Bound states of a network with eight attractive vertices and one lead

The wires are AB, BC, CD, CF, DE, EG, EH, FJ, FK, GJ, HI, IK, IL of length 1. A half-infinite lead starts at H. A continuous ψ has the energy ∫ψ′² + Σαψ(vertex)², with α = −1 at A, B, D, F, G, H, J and K; α = 0 at C, E, I and L. Count the levels λ = −κ² below the continuum, and bound them.

Bounds on λ and κ are rounded outwards (lower ones down, upper ones up), and for the supersolution κ coth κℓ is rounded down and κ/sinh κℓ up. Percentages come from the printed bounds, and are rounded up.

For given vertex values, named after the vertices, the least energy is approached with ψ linear on the wires and nearly constant on the leads:

B² + 3C² + D² + 3E² + 2F² + G² + H² + 3I² + J² + K² + L² − 2AB − 2BC − 2CD − 2CF − 2DE − 2EG − 2EH − 2FJ − 2FK − 2GJ − 2HI − 2IK − 2IL
= (L − I)² + (B − A − C)² − (A + C)² + 3(C − D/3 − F/3)² + (2/3)(D − 3E/2 − F/2)² + (G − E − J)² + (H − E − I)² + (I − E − K)² − (3/2)(E + F/3 + 2J/3 + 2K/3)² + (5/3)(F − 2J/5 − 2K/5)² + (2/5)(J + K)².

With two negative squares, there are exactly two negative levels. Only eleven squares appear, so there is also a bounded solution at exactly zero energy.

Cutting every wire at its midpoint lowers all levels, and forcing ψ = 0 at a vertex's neighbours raises the lowest. Either way, each attractive vertex is left at the centre of a star, whose κ solves one equation.

vertex | cut star | pinned star
A | κ[tanh(κ/2)] = 1, κ ≤ 1.544 | unbound: Σ1/ℓ = 1 ≥ 1
B, D, G, J, K | κ[2 tanh(κ/2)] = 1, κ ≤ 1.044 | unbound: Σ1/ℓ = 2 ≥ 1
F | κ[3 tanh(κ/2)] = 1, κ ≤ 0.84 | unbound: Σ1/ℓ = 3 ≥ 1
H | κ[1 + 2 tanh(κ/2)] = 1, κ ≤ 0.624 | unbound: Σ1/ℓ = 2 ≥ 1

So λ₁ ≥ −2.39. No pinned star binds, though the network does.

For given vertex values, the least energy plus κ²∫ψ² is a quadratic form. Its matrix Q has the diagonal α + κ×(leads) + Σκ coth κℓ and the off-diagonals −κ/sinh κℓ. At κ = 1.16, (κ coth κℓ, κ/sinh κℓ) is (1.412, 0.807) for ℓ = 1. Rounded down and applied to (51, 26, 7, 4, 2, 3, 3, 1, 1, 3, 2, 1), Q gives

A: 0.412×51 − 0.807×26 = 0.03
B: 1.824×26 − 0.807×(51 + 7) = 0.618
C: 4.236×7 − 0.807×(26 + 4 + 3) = 3.021
D: 1.824×4 − 0.807×(7 + 2) = 0.033
E: 4.236×2 − 0.807×(4 + 3 + 1) = 2.016
F: 3.236×3 − 0.807×(7 + 3 + 2) = 0.024
G: 1.824×3 − 0.807×(2 + 3) = 1.437
H: 2.984×1 − 0.807×(2 + 1) = 0.563
I: 4.236×1 − 0.807×(1 + 2 + 1) = 1.008
J: 1.824×3 − 0.807×(3 + 3) = 0.63
K: 1.824×2 − 0.807×(3 + 1) = 0.42
L: 1.412×1 − 0.807×1 = 0.605

Such a positive vector with no negative row (a supersolution) makes Q positive semidefinite, so λ₁ ≥ −1.3456. In general Q has one negative pivot for each level below −κ². Take the pivots from A to L.

At κ = 1.148 they are 0.405, 0.190, 0.761, 0.948, 3.52, 1.42, 1.60, 2.72, 3.97, 0.816, 0.800, 1.20, and at 1.147 the negative one is K's −13, so −1.3180 ≤ λ₁ ≤ −1.3156.
At κ = 0.788 they are 0.199, −2.71, 3.90, 1.19, 2.91, 2.34, 1.12, 1.83, 3.15, 0.247, 0.123, 0.096, and at 0.787 the negative ones are B's −2.7 and L's −0.015, so −0.6210 ≤ λ₂ ≤ −0.6193.

Against those upper bounds, κ² of the deepest cut stars overstates the binding energies by at most 82% and 76%, and the supersolution, with κ set just above the numerical ground state's, overstates the first by at most 2.3%.